Weighted clusters for the spin-1/2 Heisenberg model on a modulated kagome lattice, J = (−1, 1, 1, 0.4)

Spins 1/2 sit on an infinite kagome lattice with a periodic pattern of couplings. Its 2D cell has twelve sites (A1 to A6, B1 to B6), and B3(−1,1) is B3 shifted by (−1,1) cells. Each cell's 24 bonds form four symmetry classes:
class 1, J₁ = −1: A1–B5, A2–B3(−1,1), A3–B2, A4–B4, A5–B1, A6–B6(1,−1) (making dimers)
class 2, J₂ = 1: B1–B2, B1–B3, B2–B3, B4–B5, B4–B6, B5–B6 (making triangles)
class 3, J₃ = 1: A1–B1, A2–B5, A3–B4, A4–B3(0,1), A5–B6(0,−1), A6–B2 (making dimers)
class 4, J₄ = 0.4: A1–A2, A1–A5, A2–A4(−1,0), A3–A4, A3–A6, A5–A6(−1,0) (making hexagons)
H = Σ J Sᵢ·Sⱼ counts each bond once, with ħ = 1. Bound the ground-state energy per site, e.

Bounds are rounded outwards (lower ones down, upper ones up), and a tiny safety margin can shift even round values. Unless stated otherwise, gaps and percentages come from the printed numbers.

Let c₁, c₂, c₃, c₄ be the means of ⟨S·S⟩ over each class. Then e = −0.5 c₁ + 0.5 c₂ + 0.5 c₃ + 0.2 c₄. Adding angular momenta shows −c₁ ≥ −1/4 on a bond, c₂ + c₃ ≥ −1 on a two-arm star (B1, A1, B2), c₃ + 2c₄ ≥ −5/4 on a three-arm star (A1, A2, A5, B1) and 2c₂ + c₃ ≥ −5/4 on a three-arm star (B1, A1, B2, B3). Multiplying by 0.5, 0.3, 0.1 and 0.1 and summing gives e ≥ −0.6750.

Any state bounds e from above. These repeat a unit along the given cell vectors, perhaps with commuting or disjoint gates on top, so that interval arithmetic can evaluate them on the infinite lattice.
optimized unit | repeated by | e ≤
24 unentangled spins | (1,0) (1,−2) | −0.3428
24 spins with 48 commuting gates exp(−iθSᶻSᶻ), one a bond, in local axes | (1,0) (1,−2) | −0.4528
two 12-site clusters | (1,0) (1,−2) | −0.4562
two 12-site clusters joined by four 4-site gates | (1,0) (1,−2) | −0.4771

For Anderson's cluster bound, spread one cell's total couplings, −6 for c₁, 6 for c₂, 6 for c₃ and 2.4 for c₄, over the matching terms in a cluster, to make an operator W. Averaged over its symmetry copies, ⟨W⟩ = 12e in the ground state, so e ≥ λ/12 for its lowest eigenvalue λ. The weights can be tuned, and other terms added with weights that cancel over equivalent places, since neither changes that average. These are five of 46 clusters tried with tuned weights, each the best trade-off of bound and simplicity in its size range, except III, picked as a weaker contrast:
I, B1 with its four neighbours and one further site: B1, A1, A5, B3, B2, B5
II, B1 with its four neighbours and three further sites: B1, A1, A5, B3, B2, B5, A2, B6(0,−1)
III, a hexagon with two of its six neighbours: A1, B1, B2, A3, B4, B5, A2, A6
IV, B1 with its four neighbours and six further sites: B1, A1, A5, B3, B2, B5, A2, A3, A6, B6(0,−1), A6(−1,0)
V, B1 with its four neighbours and eight further sites: B1, A1, A5, B3, B2, B5, A2, A3, A6, B6(0,−1), A6(−1,0), A4(0,−1), A2(1,−1)

The table has certified lower bounds on e, with the number of free weights in brackets. The gap is from a row's best bound to the best trial state's energy, relative to that energy's magnitude, 0.4771.
cluster | sites | bonds by class | equal weights | tuned weights | added pair terms | added four-site terms | gap | seconds
I | 6 | 2+3+1+1 | −0.6195 | −0.5597 (3) | none free | none free | 17% | <0.1
II | 8 | 2+3+3+2 | −0.5993 | −0.5341 (6) | −0.5338 (8) | −0.5338 (11) | 12% | 0.2
III | 8 | 2+2+4+2 | −0.6691 | −0.6637 (1) | none free | none free | 39% | 0.2
IV | 11 | 4+3+4+4 | −0.5662 | −0.5232 (11) | −0.5203 (22) | not run | 9.1% | 0.9
V | 13 | 5+3+5+5 | −0.5500 | −0.5201 (14) | −0.5158 (40) | not run | 8.1% | 10
On V, tuned weights close 41% of the gap from −0.5500 and added pair terms 5.9%. The 6 sites of I beat the 8 of III by 0.104.

Number the sites of V from 1 to 13. Each row's terms share its weight evenly.
for | terms | equal weight | mean in a ground state of that W | tuned weight
c₁ | 1–3 | −1.2 | 0.172 | −2.8
c₁ | 2–6 | −1.2 | 0.178 | −1.7
c₁ | 4–13 | −1.2 | 0.230 | −1
c₁ | 5–8 | −1.2 | 0.230 | −1.1
c₁ | 10–11 | −1.2 | 0.232 | 0.6
c₂ | 1–4 | 2 | −0.112 | 2.3
c₂ | 1–5 | 2 | −0.112 | 2.3
c₂ | 4–5 | 2 | −0.372 | 1.4
c₃ | 1–2 | 1.2 | −0.579 | 3.5
c₃ | 3–10 | 1.2 | −0.566 | 1.2
c₃ | 4–12 | 1.2 | −0.460 | 0.6
c₃ | 5–9 | 1.2 | −0.460 | 0.6
c₃ | 6–7 | 1.2 | −0.685 | 0.1
c₄ | 2–3 | 0.48 | −0.226 | 1.1
c₄ | 2–7 | 0.48 | −0.240 | 0.7
c₄ | 3–11 | 0.48 | −0.348 | 0.9
c₄ | 8–9 | 0.48 | −0.485 | −0.2
c₄ | 12–13 | 0.48 | −0.485 | −0.1
Equal weights let c₂ be −0.372 on 4–5 but −0.112 on the equivalent 1–4. Tuning gives these two terms the weights 1.4 and 2.3, and both means become −0.183 in a mixture of the tuned W's lowest states. For total Sᶻ = 1/2, 3/2, 5/2, 7/2, 9/2, W's lowest levels are −6.2421, −6.2404, −5.9953, −5.6607, −5.1419, and no other sector goes below the least of them. With these rounded weights, interval Cholesky factorization proves W ≥ −6.2421, so e ≥ −0.5202. The table's −0.5201 comes from a separate certificate, with the weights tuned to seven decimals.

That optimum still tells apart operators that the lattice makes equivalent. Added terms equalize the sets (a), (b) and (c) in turn, each the best of up to four tried, using six of the 26 further free weights.
set | added terms | mean just before its turn | weight
(a) | S·S on 1–8 | −0.023 | 0.3
(a) | S·S on 3–4 | −0.109 | −0.43
(a) | S·S on 5–13 | −0.211 | 0.15
(a) | S·S on 10–12 | −0.148 | −0.02
(b) | S·S on 2–11 | 0.148 | −0.44
(b) | S·S on 3–7 | 0.191 | 0.44
(c) | S·S on 1–13 | −0.079 | 0.33
(c) | S·S on 3–5 | −0.124 | −0.47
(c) | S·S on 4–8 | −0.086 | 0.14
The 18 earlier weights are now −3.6, −1.96, −0.46, −0.51, 0.53, 2.4, 2.41, 1.19, 4.23, 0.79, 0.43, 0.42, 0.13, 1.01, 0.93, 0.56, −0.06, −0.04. With this rounding, W ≥ −6.2096, so e ≥ −0.5175, a gain of 0.0027. With unrounded weights, the three steps bring 30%, 35% and 35% of the gain. The table's −0.5158 comes from a separate certificate, with all 40 free weights tuned to seven decimals.

The best lower bound is the table's entry for V with added pair terms, whose certificate isn't printed. So −0.5158 ≤ e ≤ −0.4771, which is 0.1343 to 0.1730 below the unentangled state's −0.3428. Diagonalizing 12 sites with periods (1,0) (0,1) gives an uncertified −0.4774.
uncertified mean | optimum of cluster V | best trial state | difference × coefficient in e
c₁ | 0.1996 | 0.1580 | 0.0208
c₂ | −0.1812 | −0.1519 | 0.0147
c₃ | −0.5346 | −0.5568 | −0.0111
c₄ | −0.2905 | −0.2192 | 0.0143
The last column adds up to 0.0387, which is cluster V's gap.

Retuning cluster V, without added terms, at other values of J₄ gives these bounds, beside its uncertified means:
J₄ | e ≥ | c₁ | c₂ | c₃ | c₄
−0.2 | −0.4505 | 0.14 | −0.16 | −0.63 | −0.17
0 | −0.4698 | 0.17 | −0.17 | −0.61 | −0.21
0.2 | −0.4932 | 0.18 | −0.17 | −0.58 | −0.25
0.6 | −0.5499 | 0.21 | −0.19 | −0.51 | −0.31
0.8 | −0.5823 | 0.21 | −0.20 | −0.49 | −0.33
1.2 | −0.6530 | 0.22 | −0.21 | −0.43 | −0.37
Used as a trial state at another J₄, the original ground state has energy e + (0.5 c₄)(J₄ − 0.4), which can't be below that row's bound. Since e ≤ −0.4771, J₄ = 1.2 gives c₄ ≥ (−0.6530 + 0.4771)/0.4 ≥ −0.440 and J₄ = −0.2 gives c₄ ≤ (−0.4505 + 0.4771)/(−0.3) ≤ −0.088.